A strict-correlation bound on the ground state of five electrons hopping on 10 sites of a triangular lattice

A finite lattice model has five spin-polarized electrons, at most one per site. Along two unit vectors at 60°, the sites are A (2,0), B (3,0), C (1,1), D (2,1), E (3,1), F (4,1), G (1,2), H (2,2), J (4,2), K (0,3):

   A B
  C D E F
   G H   J
  K

The Coulomb pair energy 36/r is rounded to w = 36, 21, 18, 14, 12, 10, 10 at squared distances r² = 1, 3, 4, 7, 9, 12, 13. A trap 2r² around D gives the rounded site energies v = A 2, B 2, C 2, D 0, E 2, F 8, G 2, H 2, J 14, K 8. With n_i counting the particles on site i, the Hamiltonian is Ĥ = T + Σ v_i n_i + W, where W is the total repulsion and T hops with amplitude −t = −3 along the bonds AB, AC, AD, BD, BE, CD, CG, DE, DG, DH, EF, EH, FJ, GH, GK. E₀ is its lowest eigenvalue.

Bounds are rounded outwards (lower ones down, upper ones up). Gaps come from the printed numbers.

The pair energies are
   B  C  D  E  F  G  H  J  K
A 36 36 36 21 14 21 18 10 14
B    21 36 36 21 18 21 14 12
C       36 18 12 36 21 10 21
D          36 18 36 36 14 18
E             36 21 36 21 14
F                14 21 36 10
G                   36 12 36
H                      18 21
J                         10

Upper bounds. Without hopping, the best configuration (list of occupied sites) is BCHJK, with repulsion 21 + 21 + 14 + 12 + 21 + 10 + 21 + 18 + 21 + 10 = 169 and site energy 28, so E₀ ≤ 197. A trial vector from diagonalizing 252 states gives E₀ ≤ 189.63, with ⟨n⟩ = A 0.26, B 0.85, C 0.82, D 0.05, E 0.17, F 0.14, G 0.06, H 0.77, J 0.89, K 0.99. Gaps are relative to the 7.37 that hopping gains.

Lower bounds. For any potential u, Ĥ = (T + Σ (v_i + u_i) n_i) + (W − Σ u_i n_i). The first part describes free fermions, and is at least the sum of its lowest filled levels, which are rounded down here. The second is classical, and is at least its minimum over the 252 configurations.
1. Take u = 0. The filled levels sum to −9.73 − 1.53 − 1.18 + 3.96 + 4.29 = −4.19. The classical minimum is 167, at BCFJK. So E₀ ≥ 162.81 (gap 364%).
2. Take u = −v, which leaves bare hopping. The filled levels sum to −11.14 − 4.66 − 3.65 − 2.11 − 0.15 = −21.71. The classical minimum is 169 + 28 = 197, at BCHJK. So E₀ ≥ 175.29 (gap 195%).
3. Take the mean field of the trial occupations, Σ_{j≠i} w_ij ⟨n_j⟩, rounded and shifted: u = (49, 23, 26, 82, 63, 41, 76, 34, 0, 7). The filled levels sum to 13.74 + 14.85 + 24.10 + 27.31 + 35.26 = 115.26. The classical minimum is 253 − 311 = −58, at ADEFG. So E₀ ≥ 57.26 (gap 1796%).
4. Maximize over u, which is Kohn–Sham theory with the strictly correlated functional, and round: u = (28, 27, 26, 42, 32, 21, 31, 27, 9, 0). The filled levels sum to 7.62 + 21.21 + 21.88 + 26.55 + 27.13 = 104.39. The classical minimum is 196 − 116 = 80, at ABFGJ (tied with ACEGJ, ACEJK, ADFGJ, ADFJK, AEGJK, BCFGJ, BCFHK and BCHJK). So E₀ ≥ 184.39 (gap 71%).

Before u is rounded, mixtures of the free ground states and of the classical minima share one density, A 0.38, B 0.62, C 0.66, D 0.11, E 0.26, F 0.24, G 0.24, H 0.62, J 0.87, K 0.99 (uncertified; rounding makes them total 4.99). The determinant of the filled levels is itself a trial state, with energy at most 194.3. The gap of 5.24 has two sources: the trial vector lies 2.33 above step 4's sum of levels and 2.91 above its classical minimum. Eight of the vector's likeliest configurations are
configuration | repulsion W | Σu | W − Σu above its minimum | probability
BCHJK | 169 | 89 | 0 | 0.486
ABHJK | 174 | 91 | 3 | 0.095
BCEJK | 177 | 94 | 3 | 0.079
BCFHK | 181 | 101 | 0 | 0.075
ACHJK | 179 | 90 | 9 | 0.041
ACEJK | 175 | 95 | 0 | 0.038
BCFJK | 167 | 83 | 4 | 0.017
BCDJK | 192 | 104 | 8 | 0.016

Changing the hopping, with u optimized anew and each gap relative to that hopping's gain:
t | E₀ ≥, with u = 0 | E₀ ≥, best u | E₀ ≤ | gap
1 | 171.7 | 194.89 | 196.12 | 140%
2 | 167.8 | 190.15 | 193.55 | 98.6%
3 | 162.8 | 184.39 | 189.63 | 71%
8 | 130.2 | 151.93 | 161.20 | 26%
20 | 44.6 | 68.24 | 79.79 | 9.9%
80 | −388.6 | −362.74 | −349.73 | 2.4%